Cutting a C₂₁H₁₁ radical with one pentagon and five hexagons into fragments: lower bounds in the Hubbard model

The molecule is C₂₁H₁₁, with the SMILES [CH]1c2ccc3cccc4c5cccc6ccc1c(c2c34)c65. Its 21 carbons, numbered in that order, have one π orbital each, and the 26 bonds are 1–2–…–20, 1–17, 2–19, 5–20, 9–20, 10–21, 14–21 and 18–21. The Hamiltonian is H = −t Σ hᵢⱼ + U Σ nᵢ↑nᵢ↓, where hᵢⱼ = Σσ (c†ᵢσ cⱼσ + h.c.) hops along a bond. Here t = 1 and U = 4, so energies are in units of t.

We bound E₀, the lowest energy of this finite lattice model with 21 π electrons, using interacting pieces of at most six atoms.

Bounds are rounded outwards (lower ones down, upper ones up), unless marked “about”. Gaps and percentages come from the printed numbers.

From above, the best determinant found gives −11.562 and a matrix-product state of bond dimension 300 gives E₀ ≤ −14.043, with a hopping energy of −24.0. For a lower bound, put xᵢ = nᵢ − 1 and qᵢ = xᵢ²/2. Since Σxᵢ = 0, the on-site terms equal 4Σqᵢ, and any multiple μΣxᵢ can be subtracted. If H is cut into pieces, E₀ is at least the sum of their lowest eigenvalues, each taken over all electron numbers N and spins S (Anderson's bound).

Start with the stars (an atom and its neighbours). Each term is shared equally among those of the 21 pieces that contain it. Here μ = 0. Like pieces share a row.

piece | how many | N, S | energy ≥
−(1/2)(h₁₂ + h₂₃ + h₂,₁₉) + (4/3)(q₁ + q₃) + q₂ + q₁₉ | 4 | 4, 1 | −1.1152
−(1/2)(h₁₂ + h₁,₁₇) + (4/3)q₁ + q₂ + q₁₇ | 1 | 3, 1/2 | −0.8558
−(1/2)(h₂₃ + h₃₄) + q₂ + (4/3)(q₃ + q₄) | 8 | 3, 1/2 | −0.8247
−(1/2)(h₂,₁₉ + h₁₈,₁₉ + h₁₉,₂₀) + q₂ + q₁₈ + q₁₉ + q₂₀ | 4 | 4, 1 | −1.1701
−(1/2)(h₆₇ + h₇₈) + (4/3)(q₆ + q₇ + q₈) | 2 | 3, 1/2 | −0.7932
−(1/2)(h₈₉ + h₉,₁₀ + h₉,₂₀) + (4/3)q₈ + q₉ + q₁₀ + q₂₀ | 2 | 4, 1 | −1.1430

So E₀ ≥ −4×1.1152 − 0.8558 − 8×0.8247 − 4×1.1701 − 2×0.7932 − 2×1.1430 = −20.4670. The pieces' ground states disagree: ⟨h₈₉⟩ is 0.99 in {8, 9, 10, 20} but 1.32 in {7, 8, 9} (the symmetry-averaged trial state has 1.06), and ⟨q₁₈⟩ is 0.089 in {2, 18, 19, 20} but 0.187 in {17, 18, 19, 21} (the trial state has 0.128). Moving a little of a term to the piece where it contributes the higher energy raises the sum.

The next table tunes the shares, then adds a free-electron piece that spans the whole graph (its minimum is −Σ|one-electron levels|), and then lets overlapping pieces trade terms Sᵢ·Sⱼ, xᵢxⱼ and longer hops that cancel in the sum. Each entry has its own tuned μ.

pieces | how many | atoms in each | equal | tuned | free piece | trades | gap/hopping energy | seconds
bonds | 26 | 2 | −35.17 | −35.09 | −25.26 | −25.26 | 47% | 2.8
stars | 21 | 3–4 | −20.47 | −17.72 | −17.72 | −17.60 | 15% | 3.0
connected triples | 41 | 3 | −23.19 | −21.25 | −20.31 | −20.23 | 26% | 9.9
pentagons and hexagons | 6 | 5–6 | −18.50 | −18.27 | −18.10 | −18.02 | 17% | 13
connected sets of four | 76 | 4 | −22.97 | −17.40 | −17.40 | −16.81 | 12% | 88
bonds with all their neighbours | 26 | 4–6 | −20.01 | −16.86 | −16.86 | −15.97 | 8.0% | 70

For the bonds with all their neighbours, the three steps remove 53%, 0% and 15% of the equal shares' gap. The stars end above the pentagons and hexagons, although the latter have up to six atoms. Without the free piece, the tuned bonds do worse than simply dropping U, which gives about −29.62.

Here is a whole certificate on the stars, with the shares from the column “tuned” rounded. Here μ = 0. Copies are images under the twofold symmetry of H. A piece's slack is its mean in the symmetry-averaged trial state less its bound.

piece | copies | N, S | energy ≥ | slack
−0.9h₁₂ − 0.6(h₂₃ + h₂,₁₉) + 1.4q₁ + 4.1q₂ + 0.2q₃ − 0.1q₁₉ | 2 | 4, 1 | −1.455 | 0.313
−0.1(h₁₂ + h₁,₁₇) + 1.2q₁ | 1 | tie, 2 to 4 electrons | −0.113 | 0.061
−0.4h₂₃ − 0.5h₃₄ − 0.1q₂ + 3q₃ + 0.7q₄ | 2 | 3, 1/2 | −0.651 | 0.117
−0.4h₂,₁₉ − 0.5(h₁₈,₁₉ + h₁₉,₂₀) + 0.1(q₁₈ + q₂₀) + 3.9q₁₉ | 2 | 4, 1 | −0.895 | 0.266
−0.5h₃₄ − 0.4h₄₅ + 0.8q₃ + 3.1q₄ − 0.1q₅ | 2 | 3, 1/2 | −0.629 | 0.122
−0.6h₄₅ − 0.7h₅₆ − 0.5h₅,₂₀ + 0.2q₄ + 4.2q₅ + 0.7q₆ − 0.1q₂₀ | 2 | 3, 1/2 or 5, 1/2 | −1.202 | 0.242
−0.3h₅₆ − 0.4h₆₇ − 0.1q₅ + 2.6q₆ + 0.3q₇ | 2 | 2, 0 or 4, 0 | −0.524 | 0.109
−0.5(h₅,₂₀ + h₉,₂₀ + h₁₉,₂₀) + 0.1q₁₉ + 4q₂₀ | 2 | tie, 3 to 5 electrons | −0.988 | 0.203
−0.6(h₆₇ + h₇₈) + 0.7q₆ + 3.4q₇ + 0.5q₈ | 2 | 3, 1/2 | −0.896 | 0.146
−0.4h₇₈ − 0.3h₈₉ + 0.3q₇ + 2.7q₈ − 0.1q₉ | 2 | 2, 0 or 4, 0 | −0.513 | 0.124
−0.7h₈₉ − 0.5(h₉,₁₀ + h₉,₂₀) + 0.8q₈ + 4.1q₉ | 2 | tie, 3 to 5 electrons | −1.108 | 0.223

So E₀ ≥ −2×1.455 − 0.113 − 2×0.651 − 2×0.895 − 2×0.629 − 2×1.202 − 2×0.524 − 2×0.988 − 2×0.896 − 2×0.513 − 2×1.108 = −17.835. The slacks of all copies add up to 3.791, which is this certificate's gap up to rounding, and 17% of that lies in the piece on {1, 2, 3, 19} and its image. The best entry in the table of all the cuts gives −15.97 ≤ E₀ ≤ −14.043.